7 repelling beads joined by 8 springs

Classical beads a to g move in three dimensions. Each of the springs ab, bc, bd, be, cd, ce, cf, cg has the energy r²/2, and each of the 21 pairs of beads adds 1/r, r being their distance. Springs can cross. Enclose the lowest energy E₀.

Bounds are rounded outwards (lower ones down, upper ones up), the best c down, and energies in other dimensions up. Gaps come from the printed bounds.

For any w > 0, 1/r ≥ m(w) − wr²/2 with m = (3/2)w^(1/3), and equality at w = 1/r³. Giving each pair a weight w leaves Σ m(w) plus a quadratic form in the positions, with the matrix Ω = L − L(w), where L is the springs' graph Laplacian and L(w) that of the weights. So Ω ⪰ 0 proves E₀ ≥ Σ m(w).

Equal weights. The degrees are 1, 4, 5, 2, 2, 1, 1, and det(λ − L) = λ(λ − 1)(λ − 2)(λ⁴ − 13λ³ + 53λ² − 71λ + 28). Its lowest nonzero root, 0.7035, must cover the eigenvalue 7w of L(w), so w = 0.1005 and E₀ ≥ 14.64.

Paths. There are 8, 11, 2 pairs at graph distances D = 1, 2, 3. Try w = c/D³. By Cauchy–Schwarz a pair's r² is at most D times the sum of r² along a shortest path, so it loads each spring there by c/D², shared equally among such paths. The loads, divided by c, are
cf cg: 1 + 4/4 + 1/9 = 2.1111
ab bc: 1 + 3/4 + 2/9 = 1.9722
cd ce: 1 + (5/2)/4 = 1.625
bd be: 1 + (3/2)/4 = 1.375
Loads up to 1 keep Ω ⪰ 0, so c ≈ 0.4737. The unrounded c gives m ≈ 1.1693, 0.5846, 0.3898 and E₀ ≥ 16.56. Testing Ω directly allows c = 0.5608, for 17.52.

Free weights. E is convex in the Gram matrix of the beads, so its minimum in 6 dimensions is easy to find, and its unrounded distances give the best w, here rounded down.
pairs | D | r | w | m
ab | 1 | 1.295 | 0.46 | 1.1579
bc | 1 | 1.308 | 0.446 | 1.1460
bd be | 1 | 1.096 | 0.759 | 1.3683
cd ce | 1 | 1.176 | 0.614 | 1.2749
cf cg | 1 | 1.346 | 0.41 | 1.1143
ac | 2 | 2.603 | 0.0567 | 0.5763
ad ae | 2 | 2.095 | 0.108 | 0.7143
bf bg | 2 | 2.457 | 0.0674 | 0.6104
de | 2 | 1.854 | 0.156 | 0.8075
df dg ef eg | 2 | 2.142 | 0.101 | 0.6986
fg | 2 | 1.884 | 0.149 | 0.7952
af ag | 3 | 3.687 | 0.0199 | 0.4065
Ω has the diagonal 0.228, 1.441, 2.449, 0.161, 0.161, 0.152, 0.152, and exact elimination finds only the positive pivots 0.228, 0.159, 1.33, 0.004, 0.004, 0.001. So E₀ ≥ 18.254. Weights of 14 digits (<0.01 s) give 18.270841, and with the best of 150 descents in 3D,
18.270841 ≤ E₀ ≤ 18.270842.

Relative to the upper bound, the gap is 20% with equal weights, 9.4% with paths, 4.1% with the best c and under 0.0001% with free weights. The relaxed optimum spans 3 dimensions (numerically), with Σx² = 9.70, 1.77, 1.72 along its principal axes. The best energies found in 1D (21.1697) and in 2D (18.3610) obey the same bound.